The Hartree–Fock weight in pyrimidinium, from energy moments

Pyrimidinium, C₄H₅N₂⁺, is the planar ring NH–CH–N–CH–CH–CH, numbered 1 to 6 in that order. The ring atoms lie on a circle in the yz plane, with z pointing from its centre to N1 and numbers increasing from +z towards +y, and outside bonds are radial. It has N1–C2 = 1.35, C2–N3 = 1.31, N3–C4 = 1.34, C4–C5 = 1.41, C5–C6 = 1.39, C6–N1 = 1.35, N–H = 1.01 and C–H = 1.09 Å. Ĥ is the Coulomb Hamiltonian of 6 π electrons (36 more are frozen) in 6 orbitals: π₁² π₂² π₃² of Hartree–Fock (RHF) in cc-pVDZ, and the 3 virtual π combinations closest to the STO-3G space. Its rounded integrals define a finite-basis problem, not the continuum one. Energies are in mEh, with totals counted from E(RHF) = −263.070 Eh. The Fock levels are π₁ −823 (46% on N1), π₂ −659 (41% on N3), π₃ −588 (43% on C5), π₄ −62 (39% on C4), π₅ −4 (32% on C2) and π₆ 200 (25% on C4). Percentages are uncertified weights of orbitals on atoms and, below, of vectors in excitations i → a of the RHF determinant (only the largest are listed).

ψ is the lowest of 175 ¹A′ states (in Cs), with energy E₀. Bound w = |⟨Φ|ψ⟩|², for the RHF determinant Φ, from its Lanczos coefficients a_k (diagonal) and b_k, which encode its energy moments, and a sharp floor under the second level. Bounds are rounded outwards. Widths are taken from the printed bounds; other table entries, intermediate steps and diagnostics use unrounded values.

As exceptions, (V/D)², the share of the variance and the share of the slack come from the printed numbers.

The second ¹A′ level (54% π₃ → π₄), rounded down, is β = 180. A verified Cholesky factorization of Ĥ − β plus a rank-one term proves that only ψ lies below it (this step needs the whole matrix, and is not timed below). So w is Φ's whole weight below 180. These are the heaviest excitations in ψ, each with the norm V and mean energy D of its part of ĤΦ, and the first-order weight (V/D)² (all uncertified):
excitation | coupling V | energy D | (V/D)² | weight in ψ
π₂ π₃ → π₄ π₅ | 86 | 798 | 0.012 | 0.014
π₃² → π₅² | 77 | 714 | 0.012 | 0.013
π₂² → π₄² | 70 | 759 | 0.0085 | 0.0078
π₁ π₃ → π₅ π₆ | 63 | 1223 | 0.0027 | 0.0058
π₁ π₂ → π₄ π₆ | 60 | 1294 | 0.0021 | 0.0045

Their V² make up 48% of the variance, b₁² = 230.85². With a₁ = 0, Cantelli's inequality gives w ≥ 180²/(180² + 230.85²) ≈ 0.378. Next, a₂ = 900.71, so the Ritz values are 450.355 ∓ √(450.355² + 230.85²) = −55.72 and 956.43. As E₀ is below the first, averaging (Ĥ − 956.43)² in Φ gives w ≤ (230.85² + 956.43²)/1012.15² ≈ 0.945 (Gauss). For the other side, the pivots of the Lanczos matrix minus β start from d₁ = −180, with d₂ = 900.71 − 180 + 230.85²/180 = 1016.8. Closing the chain with a* = β + b₂²/d₂ = 180 + 397.94²/1016.8 = 335.7 makes β an eigenvalue, with the levels −86.9, 180 and 1143.4 (Gauss–Radau) and the lowest eigenvector (1, −0.3766, 0.3545). No spectrum with these moments has less weight below β (Chebyshev–Markov–Stieltjes), so w ≥ 1/(1 + 0.3766² + 0.3545²) ≈ 0.788.

Repeating this for 9 steps (1 ms to find a_k and b_k), the lowest levels also enclose E₀ (Lehmann, Ritz). The last column uses the uncertified w = 0.91387:
k | a_k | b_k | d_k | a* | E₀ ≥ | E₀ ≤ | w ≥ | w ≤ | width/(1 − w)
1 | 0 | 231 | −180 | −116 | −296.1 | 0 | 0.378 | 1 | 7.2
2 | 901 | 398 | 1017 | 336 | −87.0 | −55.7 | 0.788 | 0.945 | 1.8
3 | 1333 | 634 | 997 | 583 | −69.4 | −62.7 | 0.880 | 0.927 | 0.55
4 | 1670 | 843 | 1087 | 834 | −66.3 | −64.2 | 0.902 | 0.920 | 0.21
5 | 1882 | 749 | 1048 | 715 | −65.36 | −64.82 | 0.9105 | 0.9161 | 0.065
6 | 1614 | 751 | 899 | 808 | −65.15 | −64.98 | 0.9127 | 0.9148 | 0.024
7 | 1558 | 642 | 751 | 729 | −65.093 | −65.045 | 0.91344 | 0.91411 | 0.0078
8 | 1794 | 807 | 1066 | 791 | −65.074 | −65.059 | 0.91371 | 0.91395 | 0.0028
9 | 1779 | 605 | 988 | 551 | −65.0667 | −65.0635 | 0.913828 | 0.913884 | 0.00065

At k = 3, 72% of the slack is in the lower bound, whose spectrum puts 0.065 at 180. The true second level has 4.5×10⁻⁵, and the heaviest excited levels have 0.0089 at 266 (40% π₂ → π₄), 0.015 at 523 (11% π₂ π₃ → π₄²) and 0.0075 at 850 (12% π₂ π₃ → π₅ π₆), uncertified. Lowering β to 57 or −16 would leave w ≥ 0.788 or 0.454. Knowing E₀ = −65.06 would give Eckart's w ≥ 180/245.06 ≈ 0.734, and Gordon's w ≤ 1/(1 + (65.06/230.85)²) ≈ 0.927, and then [0.892, 0.918] at k = 2, [0.9092, 0.9150] at k = 3 and [0.9124, 0.9143] at k = 4.